Contact forces on a line: energy bounds for AAAABB with masses 1 : 4

Particles on a continuous line, at zero total momentum, have H = Σpᵢ²/2mᵢ − Σgᵢⱼ δ(xᵢ − xⱼ), with ħ = 1, masses m_A = 1 and m_B = 4, and couplings g_AA = 0, g_AB = 4 and g_BB = 1. Like particles are bosons. Bound the bottom E of the spectrum of AAAABB, and test its stability.

Bounds given as decimals are rounded outwards (lower ones down, upper ones up), and decimal values of ε down. Percentages come from the printed numbers.

Pairs. If the kinetic energy is shared out as Σaᵢⱼpᵢⱼ², with pᵢⱼ conjugate to xᵢ − xⱼ, each attractive pair contributes at least −g²/4a. With μ the reduced mass, the naive a = 1/(10μ) drops the pairs' overall motion, and Hall and Post's a = (mᵢ + mⱼ)/(2μΣm) does not. Their optimized version also mixes spectators' momenta into each pᵢⱼ (particles are numbered alphabetically). Percentages are gaps to the best upper bound, relative to its size.
The attractive pairs AB and BB get a = (1/8, 1/20) and E ≥ 8 × (−32) − 5 = −261 (231%), or a = (25/96, 1/6) and E ≥ 8 × (−384/25) − 3/2 = −6219/50 (58%). With p₁₅ = (p₁ − p₅)/2 − (19/58)(p₂ + p₃ + p₄) − (36/145)p₆ and p₅₆ = (p₅ − p₆)/2, the shares can be a = (0.36486, 0.065042), rounded down, and E ≥ −91.55 (16%).

Orderings. Cut space into the orderings of the particles, and split each contact's g into shares y and y′ for the two orderings that meet there. In one ordering, give the particles numbers u that step up by y from left to right. Completing the squares |∂ᵢΨ + 2mᵢuᵢΨ|², with Σmu shifted to 0, absorbs those shares and leaves the energy ε = −2[Σmu² − (Σmu)²/Σm], so E ≥ min ε. One choice is y = g/2. Another is Barta's, 2mᵢuᵢ = −∂ᵢ ln ψ for ψ = exp(−Σκᵢⱼ|xᵢ − xⱼ|) with κ = μg, and then ε is ψ's local energy. Mirror images are counted together.
Here κ = 0 (AA), 16/5 (AB) and 2 (BB).
ordering | ε for y = g/2 | 2mu from ψ | its ε
AAAABB | −28 | −32/5, −32/5, −32/5, −32/5, 54/5, 74/5 | −3097/25
AAABAB | −136 | −32/5, −32/5, −32/5, 22/5, 0, 74/5 | −2281/25
AAABBA | −305/8 | −32/5, −32/5, −32/5, 22/5, 42/5, 32/5 | −2329/25
AABAAB | −352/3 | −32/5, −32/5, −2, 0, 0, 74/5 | −1721/25
AABABA | −472/3 | −32/5, −32/5, −2, 0, 42/5, 32/5 | −1769/25
AABBAA | −83/2 | −32/5, −32/5, −2, 2, 32/5, 32/5 | −2073/25
ABAAAB | −280/3 | −32/5, −42/5, 0, 0, 0, 74/5 | −1417/25
ABAABA | −128 | −32/5, −42/5, 0, 0, 42/5, 32/5 | −293/5
BAAAAB | −64 | −74/5, 0, 0, 0, 0, 74/5 | −1369/25
Halving is limited by AABABA, where u = (0, 0, 2, 4, 6, 8) and E ≥ −2[240 − 44²/12] = −472/3 (99%). Barta's choice is limited by AAAABB, and gives E ≥ −3097/25 (57%).

Best shares. Maximizing min ε, with y + y′ ≥ g at each contact, is a convex problem, whose solution is rounded here. The last column compares its multipliers with the orderings' probabilities in the best one-term trial state, each rounded so that they add up to 1.
ordering | y | ε | probability
AAAABB | 0, 0, 0, 3.59, 0.5 | −79.65 | 0.078 / 0.058
AAABAB | 0, 0, 2.89, 0.41, 1.5 | −79.57 | 0.096 / 0.083
AAABBA | 0, 0, 3.25, 0.5, 2.5 | −79.62 | 0.223 / 0.207
AABAAB | 0, 2.3, 1.11, 0, 1.8 | −79.55 | 0.089 / 0.093
AABABA | 0, 2.56, 0.75, 1.12, 2.2 | −79.86 | 0.220 / 0.233
AABBAA | 0, 2.88, 0.5, 2.88, 0 | −79.38 | 0.149 / 0.155
ABAAAB | 1.77, 1.7, 0, 0, 2.03 | −79.40 | 0.058 / 0.070
ABAABA | 1.97, 1.44, 0, 1.44, 1.97 | −79.69 | 0.076 / 0.087
BAAAAB | 2.23, 0, 0, 0, 2.23 | −79.57 | 0.011 / 0.014
So E ≥ −79.86, and with six decimals in y, E ≥ −79.62 (0.95%, 0.09 s).

Upper bounds. The state exp(−Σ c × gap between neighbours) is continuous if each rate c depends only on the two groups that the gap separates, and an ordering then has weight Π1/c, as does its mirror image.
Barta's ψ has c = 32/5 (A|AAABB), 74/5 (B|AAAAB), 64/5 (AA|AABB), 74/5 (AB|AAAB), 128/5 (BB|AAAA), 96/5 (AAA|ABB) and 74/5 (AAB|AAB), and the weighted mean of its ε gives E ≤ −77.60. Rates (6.4, 16, 12, 16, 23, 18, 16) give −78.38, and a sum of six such terms gives −78.87 (2.5 s).

Result. The same method bounds the fragments, whose energies are the break-up thresholds. For the whole cluster, −79.62 ≤ E ≤ −78.87. The thresholds obey E(AAABB) ≥ −58.57, E(AABB) + E(AA) ≥ −38.21, E(AAAAB) ≥ −26.28 and E(AAAB) + E(AB) ≥ −25.97, and the rest are no lower than the last, so AAAABB is stable by at least 20.